Certified correlations of the spin-½ Heisenberg cross-coupled ladder with four-spin exchange

Each cell n ∈ ℤ has spins aₙ and bₙ of length ½ (ħ = 1), and

H = Σₙ [aₙ·aₙ₊₁ + bₙ·bₙ₊₁ + 0.5 aₙ·bₙ + 2 (aₙ·bₙ₊₁ + bₙ·aₙ₊₁) − 2 (aₙ·bₙ)(aₙ₊₁·bₙ₊₁)].

Bound the mean of O = (aₙ·bₙ)(aₙ₊₁·bₙ₊₁), averaged over n, in every ground state, and then other correlations.

Bounds, including those on probabilities, are rounded outwards (lower ones down, upper ones up). Widths and probabilities come from the printed bounds.

The spectrum of O runs from −0.1875 to 0.5625. A matrix-product state of bond dimension χ = 48 has energy at most U = −2.1703 per cell. A ground state of H is a trial state for H + tΣₙO, so if that operator's energy is at least L(t), then t⟨O⟩ ≥ L(t) − U.

For t = 2, that operator is the sum of the translates of

K = 0.5 a₁·a₂ + 0.5 a₂·a₃ + 0.5 b₁·b₂ + 0.5 b₂·b₃ + 0.595 a₁·b₁ − 0.69 a₂·b₂ + 0.595 a₃·b₃ + a₁·b₂ + a₂·b₃ + b₁·a₂ + b₂·a₃.

The sectors of K begin at −2.2151 for total spin 0, −2.2152 for 1, −0.625 for 2 and 1.625 for 3. So ⟨O⟩ ≥ (−2.216 + 2.1703)/2 ≥ −0.023.

For t = −2, take

K = 0.9 a₁·a₂ + 0.1 a₂·a₃ + b₁·b₂ − 2.1 a₁·b₁ + 2.6 a₂·b₂ + 2 a₁·b₂ + 0.1 b₁·a₂ + 1.9 b₂·a₃ − 4 (a₁·b₁)(a₂·b₂).

The sectors of K begin at −2.7792 for total spin ½, −2.722 for 3/2 and 1.375 for 5/2. So ⟨O⟩ ≤ (−2.780 + 2.1703)/(−2) ≤ 0.305.

Averaged over translations, any state's density matrix on the consecutive sites a₁, b₁, a₂, b₂, a₃, b₃, a₄, b₄, a₅, b₅ (written a₁…b₅) has equal marginals on its first and last eight spins. Minimizing the energy over all such matrices, at round values of t picked with hindsight from the optimization below, gives:

t | L(t) | ⟨O⟩
−2 | −2.748 | ≤ 0.289
−1 | −2.306 | ≤ 0.136
−0.5 | −2.266 | ≤ 0.192
2 | −2.106 | ≥ 0.032
5 | −1.919 | ≥ 0.050
10 | −2.003 | ≥ 0.016

With t optimized for each side, and shown rounded, the interval closes as follows. Each row rests on separate certificates, which are not printed. Widths are fractions of the operator's spectral range.

best cluster tried of each length, by L(0) | L(0) | best t (lower, upper) | ⟨O⟩ | width | time
a₁…b₂ | −3.396 | 11.4, −7.6 | −0.020 to 0.513 | 71% | 0.04 s
a₁…a₃ | −2.561 | 8.3, −1.83 | 0.010 to 0.286 | 37% | 0.04 s
a₁…b₃ | −2.349 | 6.7, −1.31 | 0.036 to 0.249 | 28% | 0.06 s
a₁…a₄ | −2.348 | 7.6, −1.32 | 0.039 to 0.249 | 28% | 0.07 s
a₁…b₄ | −2.348 | 7.7646, −1.32 | 0.040 to 0.249 | 28% | 0.1 s
a₁…a₅ | −2.240 | 6.8, −1.05 | 0.051 to 0.137 | 11% | 0.2 s
a₁…b₅ | −2.233 | 6.8, −1.017 | 0.052 to 0.135 | 11% | 1 s

Without any U, a₁…b₅ allows −0.1875 to 0.5625; with U = −1.49999 (χ = 1), −0.042 to 0.5625; with U = −1.85 (χ = 2), 0.006 to 0.418; with U = −2.117 (χ = 4), 0.045 to 0.186; with U = −2.157 (χ = 8), 0.050 to 0.148.

The same method bounds other means. The last two columns, from the density matrix that gives L(0) and from the trial state, are uncertified.

operator | spectral range | proved on a₁…b₅ | width | at L(0) | trial state
aₙ·aₙ₊₁ | 1 | −0.353 to −0.105 | 25% | −0.259 | −0.267
aₙ·bₙ | 1 | 0.039 to 0.25 | 21% | 0.213 | 0.222
aₙ·bₙ₊₁ | 1 | −0.552 to −0.288 | 26% | −0.423 | −0.406
(aₙ·bₙ)(aₙ₊₁·bₙ₊₁) | 0.75 | 0.052 to 0.135 | 11% | 0.064 | 0.063
bₙ·aₙ₊₂ | 1 | 0.094 to 0.238 | 14% | 0.193 | 0.175
aₙ·aₙ₊₂ | 1 | 0.153 to 0.244 | 9.1% | 0.213 | 0.188
bₙ·aₙ₊₃ | 1 | −0.313 to −0.090 | 22% | −0.216 | −0.147
aₙ·aₙ₊₃ | 1 | −0.327 to −0.055 | 27% | −0.194 | −0.142
bₙ·aₙ₊₄ | 1 | −0.003 to 0.246 | 25% | 0.193 | 0.106

These averages over n have consequences. The term 0.5 aₙ·bₙ has a positive mean energy, at least 0.019. The spins aₙ and bₙ₊₁ are entangled for at least some n, as −0.288 < −0.25, the limit for separable states, and form a singlet with mean probability 53.8 to 80.2%. The sign of ⟨bₙ·aₙ₊₄⟩ stays open.